Four strictly correlated electrons in a three-dimensional harmonic dot

In continuous three-dimensional space, four electrons have the angle-averaged density ρ of oscillator orbitals of unit length. By radial nodes and angular momentum, the occupations are 2 in (0, 0) and 2 in (0, 1). Pairs at distance d repel with w = 1/d. V is the least mean repulsion of any plan, a joint distribution of the 4 positions with density ρ.

Bounds on V and on integrals are rounded outwards (lower ones down, upper ones up), and percentages come from the printed numbers. The tangent's constant term is rounded down.

For a closed-form bound, project each position stereographically to a unit vector X in four dimensions, with r = 1.4 on the equator. Then 1/d = cc′/|X − X′| for c² = 2.8/(1.96 + r²). By its tangent in |X − X′|² near 1.6², 1/|X − X′| is at least 0.6933 + 0.2441 X·X′. The pair sums are squares of Σc and ΣcX less self-terms, and a mean square is at least the squared mean. With ∫ρc ≥ 3.521, ∫ρc² ≤ 3.187 and |∫ρcX| ≥ 0.61, this gives V ≥ ½[0.6933(3.521² − 3.187) + 0.2441(0.61² − 3.187)] ≥ 2.84.

Upper bounds. The mean number N(r) within r is 1, 2, … at r = 0.942, 1.29, 1.66. Cut ρ into 1600 thin shells of equal weight, deal them into 400 equally likely configurations, optimize each one's angles and rotate it at random. Placing electrons at N(r) = t, 1 + t, 2 + t, … for 0 < t < 1 gives V ≤ 2.891810, the zigzag t, 2 − t, 2 + t, 4 − t gives 2.855747, and annealing the deal gives 2.852299 (3 s).

Lower bounds. Suppose w ≥ g = u(r) + u(r′) + Σ_{l≤L} K_l(r, r′) P_l(cos θ) at all radii and mutual angles θ, where each kernel K_l is positive semidefinite. Summed over all pairs and self-pairs, its term is a sum of squared multipole moments, which average at least those of ρ (zero for l > 0). So V ≥ 3∫ρu + ½∬ρρK₀ − ½Σ∫ρK_l(r, r). A semidefinite program finds g in 18 radial splines, and interval arithmetic checks it everywhere, lowering it slightly where needed. Gaps to the best plan are relative to its repulsion:
L | unknowns | V ≥ | gap | time | g at r = r′ = 1.3
0 | 171 | 2.400146 | 16% | 6 s | 0.385
1 | 342 | 2.851988 | 0.011% | 7 s | 0.530 + 0.177 cos θ
2 | 513 | no gain | 0.011% | 8 s | 0.530 + 0.178 cos θ
3 | 684 | 2.852021 | 0.0097% | 10 s | 0.530 + 0.178 cos θ
Terms of g under 0.0005 in size are left out.

So 2.852021 ≤ V ≤ 2.852299. What follows is uncertified.

The bound's derivative approximates the Kantorovich potential v = δV/δρ; a trap −v would balance the repulsion. The last three columns are averages over the best plan, for an electron at r and for the count within r:
r | N(r) | ρ | v − v(2.2) | r² × outward force | distance to nearest neighbour | count's variance
0.52 | 0.20 | 0.32 | 0.944 | 0.15 | 1.7 | 0.16
0.77 | 0.59 | 0.28 | 0.796 | 0.37 | 1.7 | 0.24
0.94 | 1.00 | 0.24 | 0.686 | 0.58 | 1.6 | 0.11
1.1 | 1.44 | 0.19 | 0.583 | 0.78 | 1.7 | 0.48
1.2 | 1.74 | 0.17 | 0.519 | 0.90 | 1.7 | 0.71
1.4 | 2.34 | 0.12 | 0.397 | 1.16 | 1.8 | 0.78
1.5 | 2.62 | 0.095 | 0.339 | 1.28 | 1.8 | 0.60
1.7 | 3.10 | 0.058 | 0.231 | 1.50 | 1.8 | 0.22
1.9 | 3.46 | 0.033 | 0.132 | 1.70 | 2.1 | 0.25
2.2 | 3.79 | 0.012 | 0 | 1.96 | 2.5 | 0.17

How closely the rounded series for g follow w at r = r′ = 1.3:
θ | w | L = 1 | L = 2 | L = 3
15° | 2.947 | 0.701 | 0.702 | 0.702
30° | 1.486 | 0.683 | 0.684 | 0.684
45° | 1.005 | 0.655 | 0.656 | 0.656
60° | 0.769 | 0.619 | 0.619 | 0.619
75° | 0.632 | 0.576 | 0.576 | 0.576
90° | 0.544 | 0.530 | 0.530 | 0.530
105° | 0.485 | 0.484 | 0.484 | 0.484
120° | 0.444 | 0.442 | 0.441 | 0.441
150° | 0.398 | 0.377 | 0.376 | 0.376
180° | 0.385 | 0.353 | 0.352 | 0.352

Each program's dual is a relaxed pair distribution. In any plan 4 + 2⟨Σ_{i<j} P_l(cos θ)⟩ is a mean square, but these distributions need to keep it nonnegative only for l ≤ L:
l | L = 1 | L = 2 | L = 3 | plan
1 | 0.1 | 0.1 | 0.1 | 0.1
2 | 0.1 | 0.1 | 0.1 | 0.1
3 | 8 | 8 | 8 | 8
4 | 4 | 4 | 4 | 4
5 | 0.7 | 0.7 | 0.7 | 0.7
6 | 6 | 6 | 6 | 6

Some of the plan's configurations, as radii and angles from the outermost, with their repulsion before rounding:
1.7 at 0°, 1.6 at 113°, 1.5 at 112°, 0.41 at 100°: repulsion 2.80
1.8 at 0°, 1.4 at 110°, 1.3 at 109°, 0.60 at 99°: repulsion 2.88
1.9 at 0°, 1.3 at 108°, 1.2 at 107°, 0.72 at 99°: repulsion 2.90
2.2 at 0°, 1.2 at 106°, 1.1 at 104°, 0.82 at 97°: repulsion 2.87
2.1 at 0°, 1.4 at 110°, 0.90 at 100°, 0.89 at 100°: repulsion 2.88